A one-dimensional mixture of four Bose gases with contact repulsion

Spinless particles fill an infinite line, with ħ = 1, total density 1 and pair potentials λc δ(x − x′). We bound the ground-state energy per particle, E, at λ = 0.05, 0.1, 0.5 and 2.

Species | Density | Mass | c with A | c with B | c with C | c with D
A (boson) | 0.1 | 1 | 3 | 3 | 0 | 2
B (boson) | 0.7 | 1 | 3 | 6 | 1 | 0
C (boson) | 0.1 | 1 | 0 | 1 | 3 | 1
D (boson) | 0.1 | 1 | 2 | 0 | 1 | 5

Bounds on E and e(γ) are rounded outwards (lower ones down, upper ones up). Gaps come from the printed numbers.

A Lieb–Liniger gas of density n, inverse mass μ and coupling g has the energy density μn³e(γ)/2, with γ = g/(μn). Here e rises from γ at weak coupling to π²/3, and is enclosed from its integral equation, at the unrounded γ. The lowest state of any symmetry is bosonic, so this is a lower bound for any set of species that share μ and g. Split H into such pieces, where the μ's of those that hold a species add to at most its 1/mass, and the g's of those that hold a pair to at most its λc. The pieces' energies add to a lower bound.

λ | Piece | n | μ | g | γ | e(γ) ≥ | Energy
0.05 | AB | 0.8 | 0.53 | 0.15 | 0.354 | 0.27252 | 0.036976
0.05 | BC | 0.8 | 0.17 | 0.05 | 0.368 | 0.28172 | 0.012260
0.05 | CD | 0.2 | 0.35 | 0.05 | 0.714 | 0.49066 | 0.000687
0.05 | B | 0.7 | 0.3 | 0.1 | 0.476 | 0.35127 | 0.018073
0.05 | C | 0.1 | 0.48 | 0.05 | 1.04 | 0.65937 | 0.000158
0.05 | D | 0.1 | 0.65 | 0.2 | 3.08 | 1.3720 | 0.000446
So E ≥ 0.06860. Unused coupling: AD 0.1.
0.1 | AB | 0.8 | 0.53 | 0.3 | 0.708 | 0.4869 | 0.06606
0.1 | BC | 0.8 | 0.17 | 0.1 | 0.735 | 0.5022 | 0.02186
0.1 | CD | 0.2 | 0.4 | 0.1 | 1.25 | 0.7557 | 0.00121
0.1 | B | 0.7 | 0.3 | 0.2 | 0.952 | 0.6156 | 0.03167
0.1 | C | 0.1 | 0.43 | 0.1 | 2.33 | 1.158 | 0.00025
0.1 | D | 0.1 | 0.6 | 0.4 | 6.67 | 2.003 | 0.00060
So E ≥ 0.1216. Unused coupling: AD 0.2.
0.5 | AB | 0.8 | 0.53 | 1.5 | 3.54 | 1.484 | 0.2013
0.5 | BC | 0.8 | 0.18 | 0.5 | 3.47 | 1.468 | 0.0676
0.5 | CD | 0.2 | 0.68 | 0.5 | 3.68 | 1.515 | 0.0041
0.5 | B | 0.7 | 0.29 | 1 | 4.93 | 1.756 | 0.0873
0.5 | C | 0.1 | 0.14 | 0.5 | 35.7 | 2.951 | 0.0002
0.5 | D | 0.1 | 0.32 | 2 | 62.5 | 3.089 | 0.0005
So E ≥ 0.361. Unused coupling: AD 1.
2 | AB | 0.8 | 0.62 | 6 | 12.1 | 2.439 | 0.3871
2 | BC | 0.8 | 0.21 | 2 | 11.9 | 2.429 | 0.1306
2 | CD | 0.2 | 0.79 | 2 | 12.7 | 2.469 | 0.0078
2 | B | 0.7 | 0.17 | 4 | 33.6 | 2.932 | 0.0855
2 | D | 0.1 | 0.21 | 8 | 381 | 3.255 | 0.0003
So E ≥ 0.611. Unused coupling: AD 4, CC 2.

From above, a group of species shares one Lieb–Liniger wavefunction, with μ averaged over its particles and g over its pairs. Groups that overlap are independent, and add the mean field λc n n′ for each two of their species. Separate domains divide the line; n is then the density inside one, and its energy is weighted by its share.

λ | Group | Domain (share) | n | μ | g | γ | e(γ) ≤ | Energy
0.05 | AB | 1 (1) | 0.8 | 1 | 0.26484375 | 0.331 | 0.25727 | 0.065861
0.05 | C | 1 (1) | 0.1 | 1 | 0.15 | 1.50 | 0.86236 | 0.000431
0.05 | D | 1 (1) | 0.1 | 1 | 0.25 | 2.50 | 1.2119 | 0.000606
Mean field adds 0.005000, so E ≤ 0.07190.
0.1 | AB | 1 (1) | 0.8 | 1 | 0.5296875 | 0.662 | 0.4616 | 0.11817
0.1 | C | 1 (1) | 0.1 | 1 | 0.3 | 3.00 | 1.353 | 0.00068
0.1 | D | 1 (1) | 0.1 | 1 | 0.5 | 5.00 | 1.769 | 0.00088
Mean field adds 0.01000, so E ≤ 0.1298.
0.5 | A | 1 (0.13) | 10/13 | 1 | 1.5 | 1.95 | 1.033 | 0.0306
0.5 | C | 1 (0.13) | 10/13 | 1 | 1.5 | 1.95 | 1.033 | 0.0306
0.5 | B | 2 (0.87) | 70/87 | 1 | 3 | 3.73 | 1.527 | 0.3460
0.5 | D | 2 (0.87) | 10/87 | 1 | 2.5 | 21.8 | 2.764 | 0.0018
So E ≤ 0.409.
2 | A | 1 (0.14) | 5/7 | 1 | 6 | 8.40 | 2.184 | 0.0557
2 | C | 1 (0.14) | 5/7 | 1 | 6 | 8.40 | 2.184 | 0.0557
2 | B | 2 (0.86) | 35/43 | 1 | 12 | 14.7 | 2.562 | 0.5941
2 | D | 2 (0.86) | 5/43 | 1 | 10 | 86.0 | 3.143 | 0.0021
So E ≤ 0.708.

Method | λ = 0.05 | λ = 0.1 | λ = 0.5 | λ = 2
E ≥, pieces of one species (0.03 s per λ) | 0.05656 | 0.0995 | 0.285 | 0.458
E ≥, pieces of up to two species (0.08 s) | 0.06860 | 0.1216 | 0.361 | 0.611
E ≥, pieces of up to three species (0.08 s) | 0.06860 | 0.1216 | 0.361 | 0.611
E ≥, pieces of up to four species (0.08 s) | 0.06860 | 0.1216 | 0.361 | 0.611
E ≤, all independent | 0.07208 | 0.1306 | 0.441 | 1.079
E ≤, one group | 0.07616 | 0.1407 | 0.496 | 1.040
E ≤, all apart | 0.10381 | 0.1882 | 0.613 | 1.154
E ≤, best grouping | 0.07190 | 0.1298 | 0.409 | 0.708
best gap/upper bound | 4.6% | 6.3% | 12% | 14%